Building a superpotential for a potential that changes its power, one function at a time

In the continuum in three dimensions, H = −∇² + V(r) (ħ = 1, mass ½), with V(r) = 4√(1 + r). Bound the lowest level E with ℓ = 0 and with ℓ = 1 by factorizing H. Errors are relative to the kinetic energy.

Bounds are rounded outwards (lower ones down, upper ones up). Errors come from the printed numbers, unless stated otherwise.

For ℓ = 0 and any φ(r), let A = d/dr − 1/r + φ. On reduced radial functions H = A†A + L, where L = V + φ′ + 2φ/r − φ², so E ≥ inf L (Barta), as A†A ≥ 0. If the solution of Au = 0 has a finite norm and energy, it gives the upper bound ⟨L⟩. Maximizing inf L is a convex problem. Of 27 candidate terms, each step adds the one that does best and can be rounded and proved in interval arithmetic, with near ties going to the shorter formula. A few of the others, picked by rank, are compared with it, using unrounded and uncertified optima. The tables give each step's bounds, L at a few radii, and the time to round and prove the lower bound. Errors are measured from the middle of the node count's interval.

1. Alone, r/√(1 + r²) leaves an error of 25%. Using r/(4 + r²) instead would make it 1.1 times as large, and using r e^(−0.5r) instead would make it 1.1 times as large. With φ = r/√(1 + r²), L = 4√(1 + r) + 3/√(1 + r²) − r²/(1 + r²) − r²/(1 + r²)^(3/2) ≥ 6.883, tightest at r ≈ 1.3. Here u = r exp(−√(1 + r²)).
2. Adding r e^(−0.2r) removes 57% of the error. That gain would be 99% as large with r/√(25 + r²), under 1% with 1/√r and under 1% with a constant. With φ = 0.5r/√(1 + r²) + 0.51r e^(−0.2r), L = 4√(1 + r) + 1.53e^(−0.2r) − 0.102r e^(−0.2r) + 1.5/√(1 + r²) − 0.2601r²e^(−0.4r) − 0.51r²e^(−0.2r)/√(1 + r²) − 0.25r²/(1 + r²) − 0.5r²/(1 + r²)^(3/2) ≥ 7.011, tightest at r ≈ 1.7. Here u = r exp(−0.5√(1 + r²) + 12.75e^(−0.2r) + 2.55r e^(−0.2r)).
3. Adding r e^(−2r) removes 89% of the error. That gain would be 96% as large with r/√(0.25 + r²), 91% with 1/(2 + r) and 84% with 1/r. The term r/√(1 + r²) drops out. With φ = 0.843r e^(−0.2r) + 0.23r e^(−2r), L = 4√(1 + r) + 2.529e^(−0.2r) − 0.1686r e^(−0.2r) − 0.710649r²e^(−0.4r) + 0.69e^(−2r) − 0.46r e^(−2r) − 0.38778r²e^(−2.2r) − 0.0529r²e^(−4r) ≥ 7.096, tightest at r ≈ 0.69 and 1.9.

A validated node count gives 7.10690 < E < 7.10691, with a kinetic energy near 0.897.
step | lower | error | upper | error | L(0.2) | L(0.77) | L(1.4) | L(2.1) | L(4) | time
1 | 6.883 | 25% | 7.192 | 9.5% | 7.247 | 7.032 | 6.893 | 7.167 | 8.502 | 10 ms
2 | 7.011 | 11% | 7.1104 | 0.39% | 7.246 | 7.195 | 7.029 | 7.043 | 7.733 | 50 ms
3 | 7.096 | 1.2% | u ∉ L² | – | 7.143 | 7.097 | 7.102 | 7.098 | 7.481 | 60 ms

Refitting without one term multiplies the final unrounded error by 120 (r e^(−0.2r)) and 27 (r e^(−2r)). At step 3 the dual optimum (uncertified), the lowest-energy distribution that these terms can't rule out, puts probabilities 0.39 and 0.61 at r ≈ 0.722 and 1.92. Its ⟨r⟩ ≈ 1.45 and ⟨V⟩ ≈ 6.22 compare with the true 1.45 and 6.21.

For ℓ = 1, L = V + φ′ + 4φ/r − φ².

1. Alone, r e^(−0.2r) leaves an error of 11%. Using r/√(4 + r²) instead would make it 1.4 times as large, and using r/(4 + r²) instead would make it 2.7 times as large. With φ = 0.83r e^(−0.2r), L = 4√(1 + r) + 4.15e^(−0.2r) − 0.166r e^(−0.2r) − 0.6889r²e^(−0.4r) ≥ 8.13, tightest at r ≈ 0 and 3.0.
2. Adding e^(−2r) removes 70% of the error. That gain would be 99% as large with r e^(−4r²). With φ = 0.75r e^(−0.2r) + 0.08e^(−2r), L = 4√(1 + r) + 3.75e^(−0.2r) − 0.15r e^(−0.2r) − 0.5625r²e^(−0.4r) + 0.32e^(−2r)/r − 0.16e^(−2r) − 0.12r e^(−2.2r) − 0.0064e^(−4r) ≥ 8.226, tightest at r ≈ 0.76 and 2.1.
3. Adding r/√(25 + r²) removes 50% of the error. That gain would be 82% as large with r e^(−0.5r). With φ = 0.56r e^(−0.2r) + 0.3e^(−2r) + 0.745r/√(25 + r²), φ′ = 0.112(5 − r)e^(−0.2r) − 0.6e^(−2r) + 18.625/(25 + r²)^(3/2) and L ≥ 8.246, tightest at r ≈ 1.1 and 2.7.

A validated node count gives 8.26622 < E < 8.26623, with a kinetic energy near 1.19.
step | lower | error | upper | error | L(0.6) | L(1.4) | L(2.1) | L(3) | L(5) | time
1 | 8.13 | 11% | u ∉ L² | – | 8.46 | 8.39 | 8.23 | 8.14 | 8.69 | 20 ms
2 | 8.226 | 3.4% | u ∉ L² | – | 8.239 | 8.239 | 8.226 | 8.286 | 8.998 | 40 ms
3 | 8.246 | 1.7% | 8.2673 | 0.090% | 8.415 | 8.258 | 8.258 | 8.251 | 8.672 | 80 ms

At step 3 the dual optimum (uncertified), the lowest-energy distribution that these terms can't rule out, puts probabilities 0.32 and 0.68 at r ≈ 1.10 and 2.67. Its ⟨r⟩ ≈ 2.17 and ⟨V⟩ ≈ 7.07 compare with the true 2.17 and 7.07.

These factorizations alone put the excitation energy between 1.135 and 1.172.